Casimir bounds for spins 1/2 and 1 on a pentagonal bipyramid

Sites 1…5 have spin s = 1/2; sites 6, 7 have spin s = 1. H = Σ J Sᵢ·Sⱼ over 15 bonds:
J = 4 on 1–6, 2–6, 3–6, 4–6, 5–6
J = 1 on 1–7, 2–7, 3–7, 4–7, 5–7
J = −1 on 1–2, 1–5, 2–3, 3–4, 4–5
Bound E₀, the lowest of its 288 energies, by splitting H into solvable pieces.

Bounds are rounded outwards (lower ones down, upper ones up). Gaps come from the printed bounds.

If H is a sum of pieces, E₀ is at least the sum of their lowest eigenvalues. S(A) sums the spins on the sites A, so S(A)² = Σ s(s+1) + 2Σ Sᵢ·Sⱼ. Two such spins of sizes a and b, coupled to c (written a ⊗ b → c), have S(A)·S(B) = [c(c+1) − a(a+1) − b(b+1)]/2. Images are under the 10 symmetries generated by (2 5)(3 4) and (1 2 3 4 5).

Minimizing each bond, E₀ ≥ −5×(1/2)×(1/2) − 5×4×(1/2)×(1 + 1) − 5×(1/2)×(1 + 1) = −26.25. That would need S₆·S(1…5) = −5×1 = −5, below its minimum −3.5.

A star is a site with some of its neighbours. A linear program shares the couplings among stars:
  4 S₆·S(1…5) ≥ −4×1×(5/2 + 1) = −14
  S₇·S(1…5) ≥ −1×(5/2 + 1) = −3.5
  −S₁·S₂ ≥ −(1/2)×(1/2) = −0.25; likewise S₁·S₅, S₂·S₃, S₃·S₄ and S₄·S₅
So E₀ ≥ −14 − 3.5 − 5×0.25 = −18.75.

Any state's mean energy bounds E₀ from above. A collinear state with 6, 7 down satisfies every bond and gives −5×2 − 5×0.5 − 5×0.25 = −13.75. In a coupled state Sᵢ acts as gᵢS(A) (projection theorem), with g = 1 at first. Joining A to B adds the energy K times the product S(A)·S(B), where K = Σ J gᵢgⱼ over the bonds between them:
  Align S(1…5) to 5/2: g = 1/5, inner bonds −5×1×0.25 = −1.25.
  Align S(6,7) to 2: g = 1/2.
  S(1…5) with S(6,7), 5/2 ⊗ 2 → 1/2: product (0.75 − 8.75 − 6)/2 = −7, K = 5×4×(1/5)×(1/2) + 5×1×(1/5)×(1/2) = 2.5, energy −17.5.
So E₀ ≤ −1.25 − 17.5 = −18.75, with S = 1/2.

method | certified E₀ | relative gap to −18.750
15 bonds | ≥ −26.250 | 40%
+ 107 stars | ≥ −18.750 | 0
SDP, ⟨O†O⟩ ≥ 0 for O linear in the spins (5 moments, <0.1 s) | ≥ −34.369 | 83%
SDP, O quadratic (27 moments, <0.1 s) | ≥ −18.75001 | <0.001%
collinear | ≤ −13.750 | 27%
coupled | ≤ −18.750 | 0

The bounds meet: E₀ = −18.75 exactly, and the coupled state minimizes every piece of the last split at once.